Order of two Bloch levels at Γ in a simple cubic lattice with space group P4₁32

A particle in the infinite continuum has H = −∇² + V, with

V = 1.5 C₁ + 3 C₂
C₁ = sin 2x sin y − sin 2x cos z + cyclic
C₂ = sin 2x cos y sin z + cyclic

Lengths are in units of a/2π and energies of (2πħ/a)²/2m, for a cube of side a. Reciprocal vectors G = (h, j, l) have integer entries, and |G|² = h² + j² + l².

At Bloch vector k = (0, 0, 0), sector A is odd under (x, y, z) → (−x + π, −y, z + π) and (−x + π/2, z + 3π/2, y + π/2). Sector B is even under (−x + π/2, z + 3π/2, y + π/2), and odd under (−x + π, −y, z + π). Bound their lowest levels, E_A and E_B, and Δ = E_B − E_A. “+ cyclic” adds the two images, under x → y → z → x, of all the terms before it in its sum.

Bounds are rounded outwards (lower ones down, upper ones up), and each term in a sum's upper bound is rounded up. Percentages, and bounds on Δ for this V, come from the printed numbers.

Term by term V ≥ −(1.5×6 + 3×3) = −18, and subdividing the cell proves V ≥ v = −4.51.

Sector A has symmetrized waves of kinetic energy 1, 2, 3, …, of which eleven are needed.

function | kinetic energy t | mean square
f₁ = sin y + cos z | 1 | 1
f₂ = cos x cos y − sin x sin z | 2 | 1/2
f₃ = cos x sin y sin z + sin x cos y cos z | 3 | 1/4
f₄ = sin x sin 2y + cos x sin 2z | 5 | 1/2
f₅ = cos x sin 2y cos z − sin x sin y sin 2z | 6 | 1/4
f₆ = sin 2x cos 2y + sin 2x cos 2z | 8 | 1/2
f₇ = sin 2x sin 2y sin z + sin 2x cos y sin 2z | 9 | 1/4
f₈ = cos x cos 2y sin 2z − sin x sin 2y cos 2z | 9 | 1/4
f₉ = cos x cos 3y + sin x sin 3z | 10 | 1/2
f₁₀ = cos 3y sin z + cos y sin 3z | 10 | 1/2
f₁₁ = sin x cos 3y cos z − cos x sin y sin 3z | 11 | 1/4

C₁f₁ = −(1/2) f₂ − f₅ − (1/2) f₆ + (1/2) f₉ − (1/2) f₁₀
C₂f₁ = (1/2) f₃ + (1/2) f₄ + (1/2) f₇ − (1/2) f₈ − (1/2) f₁₁
Vf₁ = −0.75 f₂ + 1.5 f₃ + 1.5 f₄ − 1.5 f₅ − 0.75 f₆ + 1.5 f₇ − 1.5 f₈ + 0.75 f₉ − 0.75 f₁₀ − 1.5 f₁₁

So f₁ has energy θ = 1, and squared couplings (after normalization) w₂ = 0.75²/2 = 0.28125, w₃ = 1.5²/4 = 0.5625, w₄ = 1.5²/2 = 1.125, w₅ = 1.5²/4 = 0.5625, w₆ = 0.75²/2 = 0.28125, w₇ = 1.5²/4 = 0.5625, w₈ = 1.5²/4 = 0.5625, w₉ = 0.75²/2 = 0.28125, w₁₀ = 0.75²/2 = 0.28125 and w₁₁ = 1.5²/4 = 0.5625. Orthogonal to f₁, H ≥ t + v ≥ 2 − 4.51 = −2.51. By the Schur complement, any E below −2.51 with Σ w/(t + v − E) ≤ θ − E is a lower bound. At E = −2.64 the sum is 0.28125/0.13 + 0.5625/1.13 + 1.125/3.13 + 0.5625/4.13 + 0.28125/6.13 + 1.125/7.13 + 0.5625/8.13 + 0.5625/9.13 ≤ 2.164 + 0.498 + 0.360 + 0.137 + 0.046 + 0.158 + 0.070 + 0.062 = 3.495, and θ − E = 3.64, so E_A ≥ −2.64. Temple's inequality gives nothing from f₁, since −2.51, the bound on the sector's second level, doesn't exceed θ. V averages −0.75 in f₂, so f₁ + u f₂ has energy (1 − 0.75 u + 0.625 u²)/(1 + 0.5 u²), and u = 1.1 gives E_A ≤ 0.59.

Sector B starts at t = 1, 2, 2, …, of which 15 are needed.

function | t | mean square
g₁ = sin y − cos z | 1 | 1
g₂ = cos x cos y + sin x sin z | 2 | 1/2
g₃ = cos y sin z | 2 | 1/4
g₄ = cos x sin y sin z − sin x cos y cos z | 3 | 1/4
g₅ = sin 2x | 4 | 1/2
g₆ = sin x sin 2y − cos x sin 2z | 5 | 1/2
g₇ = sin 2x sin y cos z | 6 | 1/8
g₈ = cos x sin 2y cos z + sin x sin y sin 2z | 6 | 1/4
g₉ = sin 2x cos 2y − sin 2x cos 2z | 8 | 1/2
g₁₀ = sin 2y sin 2z | 8 | 1/4
g₁₁ = sin 2x sin 2y sin z − sin 2x cos y sin 2z | 9 | 1/4
g₁₂ = cos x cos 2y sin 2z + sin x sin 2y cos 2z | 9 | 1/4
g₁₃ = cos x cos 3y − sin x sin 3z | 10 | 1/2
g₁₄ = cos 3y sin z − cos y sin 3z | 10 | 1/2
g₁₅ = sin x cos 3y cos z + cos x sin y sin 3z | 11 | 1/4

C₁g₁ = −(1/2) g₂ + g₃ + g₅ − 2 g₇ + g₈ − (1/2) g₉ − g₁₀ + (1/2) g₁₃ − (1/2) g₁₄
C₂g₁ = −(1/2) g₄ − (1/2) g₆ + (1/2) g₁₁ − (1/2) g₁₂ − (1/2) g₁₅
Vg₁ = −0.75 g₂ + 1.5 g₃ − 1.5 g₄ + 1.5 g₅ − 1.5 g₆ − 3 g₇ + 1.5 g₈ − 0.75 g₉ − 1.5 g₁₀ + 1.5 g₁₁ − 1.5 g₁₂ + 0.75 g₁₃ − 0.75 g₁₄ − 1.5 g₁₅

Here θ = 1, and w₂ = 0.75²/2 = 0.28125, w₃ = 1.5²/4 = 0.5625, w₄ = 1.5²/4 = 0.5625, w₅ = 1.5²/2 = 1.125, w₆ = 1.5²/2 = 1.125, w₇ = 3²/8 = 1.125, w₈ = 1.5²/4 = 0.5625, w₉ = 0.75²/2 = 0.28125, w₁₀ = 1.5²/4 = 0.5625, w₁₁ = 1.5²/4 = 0.5625, w₁₂ = 1.5²/4 = 0.5625, w₁₃ = 0.75²/2 = 0.28125, w₁₄ = 0.75²/2 = 0.28125 and w₁₅ = 1.5²/4 = 0.5625. E must stay below 2 − 4.51 = −2.51. At E = −2.94 the sum is 0.84375/0.43 + 0.5625/1.43 + 1.125/2.43 + 1.125/3.43 + 1.6875/4.43 + 0.84375/6.43 + 1.125/7.43 + 0.5625/8.43 + 0.5625/9.43 ≤ 1.963 + 0.394 + 0.463 + 0.328 + 0.381 + 0.132 + 0.152 + 0.067 + 0.060 = 3.940, and θ − E = 3.94, so E_B ≥ −2.94. Temple fails, as −2.51 ≤ θ. V averages 0 in g₃, so g₁ + u g₃ has energy (1 + 0.75 u + 0.5 u²)/(1 + 0.25 u²), and u = −1.1 gives E_B ≤ 0.60.

So far −3.53 ≤ Δ ≤ 3.24, which leaves the order open. Now let P project on a sector's n functions of least kinetic energy, listed above or not. Ritz's upper bound ignores the rest. Schur's lower bound keeps the couplings to them, but lowers V to −4.51 among them. Aronszajn's lowers W = V + 4.51 ≥ 0 to WP(PWP)⁻¹PW, and also bounds the second level, which Temple's inequality needs.

sector | n | Ritz (upper) | Schur | Aronszajn | Temple | (upper − best lower)/splitting | time
A | 1 | 1.00 | −2.64 | −2.53 | no bound | 1.2×10⁴% | 4 ms
A | 3 | 0.44 | −0.79 | −0.55 | no bound | 3354% | 5 ms
A | 9 | 0.25 | −0.38 | −0.27 | −4.71 | 1762% | 5 ms
A | 20 | −0.028 | −0.096 | −0.090 | −0.630 | 210% | 6 ms
A | 44 | −0.0670 | −0.0756 | −0.0751 | −0.2034 | 27% | 10 ms
A | 98 | −0.07335 | −0.07353 | −0.07352 | −0.07801 | 0.58% | 30 ms
A | 221 | −0.07349977 | −0.07350061 | −0.07350064 | −0.07353907 | 0.0028% | 0.1 s
A | 322 | −0.07350052 | −0.07350054 | −0.07350064 | −0.07350146 | 6.8×10⁻⁵% | 0.3 s
B | 1 | 1.00 | −2.94 | −2.57 | no bound | 1.2×10⁴% | 4 ms
B | 3 | 0.51 | −2.42 | −1.65 | no bound | 7318% | 4 ms
B | 8 | 0.29 | −0.68 | −0.45 | −17.41 | 2507% | 5 ms
B | 20 | −0.02 | −0.15 | −0.14 | −1.56 | 407% | 7 ms
B | 44 | −0.0975 | −0.1047 | −0.1043 | −0.2569 | 23% | 12 ms
B | 102 | −0.10286 | −0.10305 | −0.10304 | −0.11022 | 0.61% | 31 ms
B | 227 | −0.10301471 | −0.10301511 | −0.10301515 | −0.10304317 | 0.0014% | 0.1 s

Hence −0.02951459 ≤ Δ ≤ −0.02951417, and B is lower. The table's percentages take the splitting as 0.02951438. Among all the levels at this k (uncertified), E_A is shared by bands 5 to 7 and E_B is shared by bands 2 to 4.

First-order perturbation theory gives Δ = 0, missing the splitting. Second order gives 1 − 0.28125/1 − 0.5625/2 − 1.125/4 − 0.5625/5 − 0.28125/7 − 1.125/8 − 0.5625/9 − 0.5625/10 ≈ −0.2558 for A, which is provably too low, by about 618% of |Δ|. For B it gives 1 − 0.84375/1 − 0.5625/2 − 1.125/3 − 1.125/4 − 1.6875/5 − 0.84375/7 − 1.125/8 − 0.5625/9 − 0.5625/10 ≈ −1.4987, which is provably too low, by about 4729% of |Δ|.

By Hellmann–Feynman, ⟨C⟩ is a level's slope in that term's amplitude. Every term has mean 0 in f₁ and g₁. The means in the converged states are uncertified, and the last column is proved.

term | mean in state A | in state B | Δ without the term
C₁ | −0.53 | −0.71 | [−0.000001, 0.000001]
C₂ | −0.34 | −0.21 | [−1.18, −1.17]